A Peierls distortion of the extended Hubbard model on the square lattice at n = 1

Spin-½ electrons move on an infinite two-dimensional lattice. The bond vectors, in the lattice basis, are (1,0), (0,1). Each site has four bonds.

  H = Σ_bonds [−t T_ij + V q_i q_j] + Σ_sites (U/2) q_i²,

with T_ij = Σ_σ (c†_iσ c_jσ + h.c.) and q_i = n_i − 1. Here t = 1, V = 3 and U = 8. There is n = 1 electron per site, and e is the ground-state energy per site. A static distortion multiplies t by 1 + u on (1,0), and by 1 − u on (0,1), at an elastic cost Ku² per site, with |u| ≤ 1. For which K does the minimum of Φ = e(u) + Ku² provably lie at u ≠ 0, and where?

Bounds on e, Φ and |u| are rounded outwards (lower ones down, upper ones up), and the limits on K down. Gaps come from the printed numbers.

Lower bounds come from Anderson's argument. In a symmetry-averaged state equivalent terms have equal means, so one cell of H has the same mean as any cluster operator h with the same total coefficient for each type of term. That mean is at least the lowest level of h over all particle numbers. At u ≠ 0 only the symmetries that keep the distortion count, so some types split. The coefficients are optimized on the sites 01 10 11 21, and then on 01 10 11 12 20 21 22 31, there with T_ij and S_i·S_j allowed on further pairs (S_i the spin at i), in 5 s a point. Sites are named by position, so 10 is the site at (1,0). Upper bounds are from mean-field states or strips in matrix-product states of bond dimension up to 64. The gap between the two is given relative to the energy 2.2972 that the undistorted trial state gains over uncorrelated sites, filled at random so as to minimize just the on-site terms. These have energy 0.

At u = 0, with sites numbered from 1 as listed, the coefficients on four sites round to
  h = −2(T_13 + T_23 + T_34)/3 + 4.21(q_1² + q_2² + q_4²)/3 − 0.21 q_3² + 6(q_1 q_3 + q_2 q_3 + q_3 q_4)/3.
With 0, 1, 2, … electrons the lowest levels are about 10.00, 3.74, −2.541, −2.26, −2.539, −2.26, −2.541, 3.74, 10.00. The proved minimum gives e ≥ −2.5406. A separate certificate, not shown, has less rounded coefficients, and its own minimum over all particle numbers gives −2.5405.

At u = 0.5, the coefficients on four sites round to
  h = −1.5(T_13 + T_34)/2 − 0.5 T_23 + 2.13(q_1² + q_4²)/2 + 2.05 q_2² − 0.18 q_3² + 3(q_1 q_3 + q_3 q_4)/2 + 3 q_2 q_3.
The levels are about 10.00, 3.68, −2.546, −2.31, −2.544, −2.31, −2.546, 3.68, 10.00. The proved minimum gives e ≥ −2.5458. A separate certificate with less rounded coefficients gives −2.5455.

The table's other lower bounds, including all those on 8 sites, come from separate certificates that are not shown. Unless stated otherwise, what follows uses the better lower bound in each row.
u | lower bound, 4 sites | lower bound, 8 sites | upper bound | gap
0 | −2.5405 | −2.3143 | −2.2972 | 0.74%
0.1 | −2.6304 | −2.3176 | – | –
0.2 | −2.5853 | −2.3273 | −2.3097 | 0.77%
0.3 | −2.5562 | −2.3436 | −2.3252 | 0.80%
0.4 | −2.5430 | −2.3665 | −2.3468 | 0.86%
0.5 | −2.5455 | −2.3961 | −2.3744 | 0.94%
0.6 | −2.5637 | −2.4325 | −2.4079 | 1.1%
0.8 | −2.6463 | −2.5266 | −2.4919 | 1.5%
1 | −2.7886 | −2.6502 | – | –

The lattice distorts if some trial state has Φ below the lower bound at u = 0:
  u = 0.2: −2.3097 is too high
  u = 0.3: (−2.3143 + 2.3252)/0.3² proves it for K < 0.121
  u = 0.4: (−2.3143 + 2.3468)/0.4² proves it for K < 0.203
  u = 0.5: (−2.3143 + 2.3744)/0.5² proves it for K < 0.240
  u = 0.6: (−2.3143 + 2.4079)/0.6² proves it for K < 0.260
  u = 0.8: (−2.3143 + 2.4919)/0.8² proves it for K < 0.277
So u ≠ 0 for every K < 0.277. The bound from four sites would prove nothing. If the trial energy at u = 0 were exact, the limit would be 0.312.

A symmetry reverses u, and e is concave in u since H is linear in it. So between grid points e lies above the chords of the lower bounds. At K = 0.22 the best trial state has Φ ≤ −2.4919 + 0.22 × 0.8² ≤ −2.3511.
range of u | slope of the chord | Φ is at least | verdict
0 to 0.1 | −0.033 | −2.3156 | excluded
0.1 to 0.2 | −0.097 | −2.3185 | excluded
0.2 to 0.3 | −0.163 | −2.3238 | excluded
0.3 to 0.4 | −0.229 | −2.3313 | excluded
0.4 to 0.5 | −0.296 | −2.3411 | excluded
0.5 to 0.6 | −0.364 | −2.3533 | possible
0.6 to 0.8 | −0.4705 | −2.3858 | possible
0.8 to 1 | −0.618 | −2.4302 | possible
Solving for the crossings, and rounding outwards, leaves 0.57 ≤ |u| ≤ 1.

At K = 0.15, u = 0.8 gives Φ ≤ −2.3959, which leaves 0.66 ≤ |u| ≤ 1. At K = 0.4, u = 0 gives Φ ≤ −2.2972, which leaves |u| ≤ 0.49. At K = 1, u = 0 gives Φ ≤ −2.2972, which leaves |u| ≤ 0.17.